Stretching zero-point energy of trifluoroethylene

Consider the 5 bonds of trifluoroethylene (SMILES FC=C(F)F), leaving out all other motion: 1 is C–F (1.335 Å, a = 2.07 Å⁻¹); 2 is C–C (1.332 Å, a = 1.86 Å⁻¹); 3 is C–F (1.314 Å, a = 2.14 Å⁻¹); 4 is C–F (1.318 Å, a = 2.11 Å⁻¹); 5 is C–H (1.090 Å, a = 1.9 Å⁻¹). With Δrᵢ a bond's extension and aᵢ its Morse parameter, let xᵢ = aᵢΔrᵢ ∈ ℝ, pᵢ = −i∂/∂xᵢ and yᵢ = 1 − exp(−xᵢ). Wilson's kinetic matrix and B3LYP/def2-SVP force constants, rounded and without couplings under 0.4%, give symmetric matrices g and f. In cm⁻¹, H = p·gp + y·fy, with

p·gp = 9.82p₁² + 9.72p₂² + 10.5p₃² + 10.2p₄² + 65.5p₅² − 5.6p₁p₂ − 4.9p₁p₅ − 6.4p₂p₃ − 6p₂p₄ − 5.3p₂p₅ − 4.8p₃p₄,
y·fy = 41600y₁² + 73400y₂² + 40900y₃² + 41500y₄² + 40200y₅² + 5300y₁y₂ + 3100y₁y₃ + 2900y₁y₄ + 2300y₁y₅ + 4400y₂y₃ + 5200y₂y₄ + 8400y₃y₄.

Bound its lowest eigenvalue E. All claims are about this model, not about experiment.

Bounds, including any figure marked "at least", are rounded outwards (lower ones down, upper ones up); within lower bounds, ε and d·η/2 are rounded up. The percentages below come from the printed numbers.

Uncoupled, each bond would be a Morse oscillator with energy √(gᵢᵢfᵢᵢ) − gᵢᵢ/4, in all 636.694 + 842.229 + 652.699 + 648.065 + 1606.308 = 4385.995. Since |2gᵢⱼpᵢpⱼ| ≤ ε(gᵢᵢpᵢ² + gⱼⱼpⱼ²) for ε = |gᵢⱼ|/√(gᵢᵢgⱼⱼ), and likewise for f, paying for the cross terms leaves the shares (0.616, −0.012, 0.451, 0.466, 0.797) of the gᵢᵢ and (0.85, 0.863, 0.819, 0.815, 0.971) of the fᵢᵢ. With a share that is negative, this way of separating the bonds gives no useful bound.

Completing a square with any vector field F(x) gives p·gp ≥ div F − F·g⁻¹F. Take F = N(y − η) for a matrix N with diagonal d, so that div F = Σdᵢ(1 − yᵢ), and put η = f⁻¹d/2. What remains is a quadratic form, and

E ≥ tr N − d·η/2 whenever f − Nᵀg⁻¹N ⪰ 0.

For N = diag(474.3, 416.7, 429.8, 433.7, 1479.2) that matrix has the pivots 15300, 43100, 15200, 11800, 2.32, and E ≥ 3233.7 − 17.06. The choice N = √(gf) makes the matrix vanish. Its trace is half the sum of the harmonic frequencies 922.9, 1230.4, 1373.3, 1824.5, 3251.1, which before their rounding is at least 4301.10. It has d = (622.92, 806.52, 627.60, 623.71, 1620.35) and η = (0.00616, 0.00485, 0.00653, 0.00633, 0.0200), whose unrounded values give d·η/2 ≤ 24.09.

From above, take the product of exp(−bᵢ(1 − mᵢ)xᵢ + bᵢyᵢ), with b = (65.09, 86.9, 62.41, 63.79, 24.77) and means ⟨y⟩ = m = (0.00632, 0.00509, 0.00682, 0.00661, 0.02). Its energy is 2181.35 (kinetic) + 2181.52 (variances) + 24.78 (m·fm). Ritz's method multiplies it by polynomials in y. Each distance below is to the best opposite bound, 4277.01 or 4277.34, relative to the anharmonic correction 24.09.

method | bound | distance | time
N diagonal | ≥ 3216.64 | 4400% | 20 ms
N on bonds that meet (17 entries) | ≥ 4272.1 | 22% | 30 ms
N full (25 entries) | ≥ 4277.01 | 1.4% | 10 ms
degree 0 (1 function) | ≤ 4387.7 | 459% | 30 ms
degree 2 (21 functions) | ≤ 4288.0 | 46% | 30 ms
degree 4 (126 functions) | ≤ 4278.5 | 6.2% | 40 ms
degree 6 (462 functions) | ≤ 4277.48 | 2.0% | 50 ms
degree 8 (1287 functions) | ≤ 4277.36 | 1.5% | 90 ms
degree 12 (6188 functions) | ≤ 4277.34 | 1.4% | 400 ms

So 4277.01 ≤ E ≤ 4277.34 for trifluoroethylene, and the uncoupled value is too high by at least 100.

Forcing some entries of N to zero, and maximizing its trace again, shows what the 5 kinds of pair with the largest |NᵢⱼNⱼᵢ| are worth; the loss is the fall in the lower bound. Couplings are relative to the geometric mean of the diagonal, and the correlation of the y's is the Ritz state's.

pairs | bonds | in g | in f | correlation | loss
(2,3) | C–C, C–F | −0.317 | 0.040 | −0.189 | 230
(2,4) | C–C, C–F | −0.301 | 0.047 | −0.185 | 210
(1,2) | C–F, C–C | −0.287 | 0.048 | −0.173 | 180
(2,5) | C–C, C–H | −0.105 | 0 | −0.052 | 90
(3,4) | C–F, C–F | −0.232 | 0.102 | −0.186 | 110

For other masses, recalculate the full N, and the Ritz value at degree 12 with b and m adapted to the new g. A deuteron on bond 5 makes g₅₅ = 35.33 and 3847.95 ≤ E ≤ 3848.30.

Gaps and ratios use the printed bounds unless stated. Intermediate decimals and uncertified values are each rounded from full precision. The final lower bound is that of the full N, kept to eight decimals.